Two fermions and an impurity in a one-dimensional trap

Two identical fermions A of mass 2 and an atom B of mass 1 move on a continuous line, each in a harmonic trap with ħ = ω = 1. Pairs repel by gδ(x − x′), with g(AB) = 10. E is the second level of even parity of the internal motion, without the centre of mass's ½.

Bounds are rounded outwards (lower ones down, upper ones up). Gaps come from the printed numbers.

In mass-scaled coordinates this is a plane oscillator, where a pair of reduced mass μ makes a δ line of strength γ = g√μ: 10√(2/3) = 8.1650 for AB. Each ordering fills a wedge of angle φ, with cos²φ = 1 × (2/3)/2² = 1/6 (65.905°) for AAB and cos²φ = (2/3) × (2/3)/1² = 4/9 (48.190°) for ABA. Free levels are 3, 5, 5, 7, 7, 7, 9, 9, …, and hard cores on all three pairs give 3 + 180°/65.905° in AAB, so 5 ≤ E ≤ 5.732.

In the free states with (3, 1) and (1, 3) quanta along and across AA, √π V = 2 × 8.1650 × [[0.3453, −0.0791], [−0.0791, 0.5768]] ≈ [[5.639, −1.292], [−1.292, 9.419]], with eigenvalues 5.240 and 9.818, so first order estimates 5 + 5.240/√π = 7.956, beyond even the hard-core value.

Weinstein weakens each line by letting it act on only n Hermite modes. With G their free resolvent, each negative eigenvalue of 1/γ + G(ε) is a level lifted above ε. One mode for each line lifts this level by less than 0.01.

Rayleigh–Ritz with polynomials in each wedge's polar coordinates gives upper bounds. Gaps are relative to the shift from 5, about 0.620.
n | trial functions | lower | upper | gap | time
1 | hard cores | 5.00 | 5.74 | 119% | 20 ms
2 | hard cores | 5.26 | 5.74 | 77% | 30 ms
4 | 36 | 5.6195 | 5.6227 | 0.52% | 30 ms
8 | 78 | 5.619863 | 5.619882 | 0.0031% | 40 ms
16 | 170 | 5.6198797 | 5.6198814 | 0.00027% | 80 ms
32 | 272 | 5.61988119 | 5.61988138 | 3.1×10⁻⁵% | 0.17 s
So 5.61988119 ≤ E ≤ 5.61988138.

The same methods enclose the other low levels of this symmetry.
level | free | bounds (lower at n = 8) | all cores hard
lowest | 3 | [3.637137, 3.637142] | 1 + 180°/65.905° ≈ 3.731 in AAB
third | 5 | [6.314746, 6.314747] | 1 + 360°/65.905° ≈ 6.462 in AAB
fourth | 7 | [7.605336, 7.605392] | 5 + 180°/65.905° ≈ 7.731 in AAB
fifth | 7 | [8.038910, 8.038912] | 3 + 360°/65.905° ≈ 8.462 in AAB
sixth | 7 | [8.305293, 8.305295] | 1 + 360°/48.190° ≈ 8.470 in ABA

Scaling all couplings:
g(AB) | lower at n = 16 | upper
1 | 5.2290359 | 5.2290360
5 | 5.5313081 | 5.5313090
20 | 5.6724963 | 5.6724987
100 | 5.7189598 | 5.7189624